Extended Bose–Hubbard model on the breathing kagome lattice at fixed chemical potential: moment bootstrap

Each site of the infinite breathing kagome lattice (up and down triangles share corners) holds any number of bosons, n = b†b. A site has 2 up bonds and 2 down bonds.
H = −Σ_up (b_i†b_j + h.c.) − 3 Σ_down (b_i†b_j + h.c.) + 4 Σ_up n_i n_j + 12 Σ_down n_i n_j + 30 Σ n_i(n_i − 1) − 58 Σ n_i.
Bound e, the lowest energy per site over all particle numbers.

Bounds and proved ranges are rounded outwards (lower ends down, upper ends up). Gaps come from the rounded bounds.

For a first lower bound, dropping (b_i − b_j)†(b_i − b_j) ≥ 0 and n_i n_j ≥ 0 from every bond leaves 30n(n − 1) − 66n on each site. For n = 0, 1, 2, … this convex function starts 0, −66, −72, −18, 96, so e ≥ −72.

Trial states give the upper bounds −42 from mean-field theory, which has n = 1; −42.872 from a product of clusters of 3 sites.

The bootstrap works with the moments of a large periodic lattice's ground state, which stays a ground state when averaged over the space group, complex conjugation and the global phase. Let 1 be a neighbour of site 0 across an up bond and 2 be a neighbour across a down bond, and average over the choices. Then
e = −58⟨n⟩ + 30⟨b†²b²⟩ − 2⟨b₀†b₁⟩ − 6⟨b₀†b₂⟩ + 4⟨n₀n₁⟩ + 12⟨n₀n₂⟩.
Minimizing this under constraints that the ground state obeys gives a lower bound. For any operators O, the matrix ⟨O†O′⟩ is positive (positivity), and ⟨[H, O]⟩ = 0 (stationarity). As no O can lower the energy, the matrix G(O, O′) = ½⟨O†[H, O′] + O′†[H, O]⟩ is positive too (stability). For example,
G(b, b) = 58⟨n⟩ − 60⟨b†²b²⟩ + 2⟨b₀†b₁⟩ + 6⟨b₀†b₂⟩ − 8⟨n₀n₁⟩ − 24⟨n₀n₂⟩
G(b†, b†) = −58 + 94⟨n⟩ + 60⟨b†²b²⟩ − 2⟨b₀†b₁⟩ − 6⟨b₀†b₂⟩ + 8⟨n₀n₁⟩ + 24⟨n₀n₂⟩
G(n, n) = 2⟨b₀†b₁⟩ + 6⟨b₀†b₂⟩
G(b², b²) = 56⟨b†²b²⟩ − 120⟨b†³b³⟩ + 4⟨b₀†²b₀b₁⟩ + 12⟨b₀†²b₀b₂⟩ − 16⟨b₀†²b₁†b₀²b₁⟩ − 48⟨b₀†²b₂†b₀²b₂⟩
G(b†b², b†b²) = −2⟨b†²b²⟩ − 122⟨b†³b³⟩ − 60⟨b†⁴b⁴⟩ + 4⟨b₀†²b₀b₁⟩ + 12⟨b₀†²b₀b₂⟩ − 8⟨b₀†²b₁†b₀²b₁⟩ − 24⟨b₀†²b₂†b₀²b₂⟩ + 2⟨b₀†³b₀²b₁⟩ + 6⟨b₀†³b₀²b₂⟩ − 8⟨b₀†³b₁†b₀³b₁⟩ − 24⟨b₀†³b₂†b₀³b₂⟩
G(b†², b†²) = −112 + 624⟨n⟩ + 664⟨b†²b²⟩ + 120⟨b†³b³⟩ − 8⟨b₀†b₁⟩ − 24⟨b₀†b₂⟩ + 64⟨n₀n₁⟩ + 192⟨n₀n₂⟩ − 4⟨b₀†²b₀b₁⟩ − 12⟨b₀†²b₀b₂⟩ + 16⟨b₀†²b₁†b₀²b₁⟩ + 48⟨b₀†²b₂†b₀²b₂⟩
G(b, b†b²) = −2⟨b†²b²⟩ − 60⟨b†³b³⟩ + 2⟨b₀†²b₀b₁⟩ + 6⟨b₀†²b₀b₂⟩ − 8⟨b₀†²b₁†b₀²b₁⟩ − 24⟨b₀†²b₂†b₀²b₂⟩

The first rung is positivity for the operators 1, b₀², b₀³, and b, b† and n on site 0 and its 4 neighbours. Later rungs add stationarity and stability, which grow with the moments in use, and these groups of operators with their adjoints (not counting any that the first rung has):
hops (8 operators): b_i†b_j, n_j on bonds at site 0
far (44 operators): b within three steps
two-step (28 operators): b_i†b_k for two-step paths that contain site 0, other than the hops
cubics (42 operators): b_i, n_i b_i, n_i b_j, b_i†b_j² on the hops' bonds
pairs (17 operators): b_i², b_i b_j there
quartics (25 operators): b_i†²b_i², b_i†²b_i b_j, n_i n_j there
integers: ⟨O†(n₀ − m)(n₀ − m − 1)O′⟩ is positive, for m = 0…3 and O of degree 2 or less
Each dual certificate is checked in interval arithmetic. Its residual is controlled by a priori bounds ⟨b†ᵏbᵏ⟩ ≤ 2.1, 2.4, 1.6, 0.41, … for k = 1, 2, …, which follow from G(bᵏ, bᵏ) ≥ 0.

Each row keeps the earlier constraints. Where there was a choice, the first column shows the gap that each candidate would leave, and the best was taken. Gaps to −42.872 are relative to the size of the best trial state's hopping energy, which is 1.83.
gap if added | added | moments | largest matrix | e ≥ | gap | seconds (other candidates excluded)
– | first rung | 11 | 6 | −50.087 | 394% | 0.02
– | stationarity and stability | 42 | 6 | −50.087 | 394% | 0.02
hops 44%, far 394%, two-step 126%, cubics 42%, pairs 394%, quartics 390%, integers 237% | cubics | 120 | 26 | −43.644 | 42% | 0.06
hops 21%, far 38%, two-step 34%, pairs 38%, quartics 18%, integers 42% | quartics | 284 | 31 | −43.207 | 18% | 0.2
hops 14%, far 13%, two-step 14%, pairs 18%, integers 18% | far | 714 | 48 | −43.111 | 13% | 1
hops 8.1%, two-step 11%, pairs 13%, integers 11% | hops | 2520 | 48 | −43.021 | 8.1% | 16
two-step 7.1%, pairs 7.6%, integers 7.1% | two-step | 2629 | 67 | −43.002 | 7.1% | 21
pairs 6.5%, integers 6.2% | integers | 2645 | 67 | −42.985 | 6.2% | 21
– | pairs | 2649 | 67 | −42.985 | 6.2% | 26
The last rung has 199 stationarity equations. Its gap is 23% without stability, 8.9% without cubics, 8.7% without hops, 8.4% without far, 8.1% without quartics, 7.1% without two-step, 6.5% without integers and still 6.2% without stationarity or without pairs.

Some optimal moments of the first and last rungs follow. They are uncertified, and quantities at an optimum use their unrounded values. Extremizing a moment on the last rung, with the energy held below the best trial state's, proves a range for it. A dash marks a first-rung moment that isn't in e, or a range that wasn't calculated.
moment | first rung | last rung | proved range
⟨n⟩ | 1.043 | 1.001 | 0.987 to 1.010
⟨b†²b²⟩ | 0.045 | 0.048 | 0.036 to 0.069
⟨b₀†b₁⟩ | 1.04 | 0.11 | 0.03 to 0.19
⟨b₀†b₂⟩ | 1.043 | 0.321 | –
⟨n₀n₁⟩ | 1.089 | 0.997 | –
⟨b†³b³⟩ | – | 0.0005 | –
At the last optimum, G(b, b†b²)² ≤ G(b, b) G(b†b², b†b²) reads 0.0281² ≤ 25.8 × 1.13. The bounds leave open whether the density is exactly 1. In all, −42.985 ≤ e ≤ −42.872. Fitted to the last rung's moments, the operator A ≈ b₀ + 8.17n₀b₀ − 0.39 Σ_up b_j − 0.99 Σ_down b_j + 0.1n₀ Σ_up b_j + 0.059n₀ Σ_down b_j − 0.069 Σ_up n_j b_j − 1.97 Σ_down n_j b_j has ⟨A†A⟩ = 0.038 before rounding, against 1.0 for its first term alone, so its square is a nearly tight constraint.

With stationarity, stability, cubics, quartics and far added, at other chemical potentials:
coefficient of Σ n | e ≥ | trial state's e | ⟨n⟩
−28 | −15.99 | −15.32 | 0.58 to 0.85
−43 | −28.50 | −27.87 | 0.80 to 1.02
−73 | −58.58 | −57.87 | 0.98 to 1.22
−88 | −76.43 | −74.97 | 1.11 to 1.47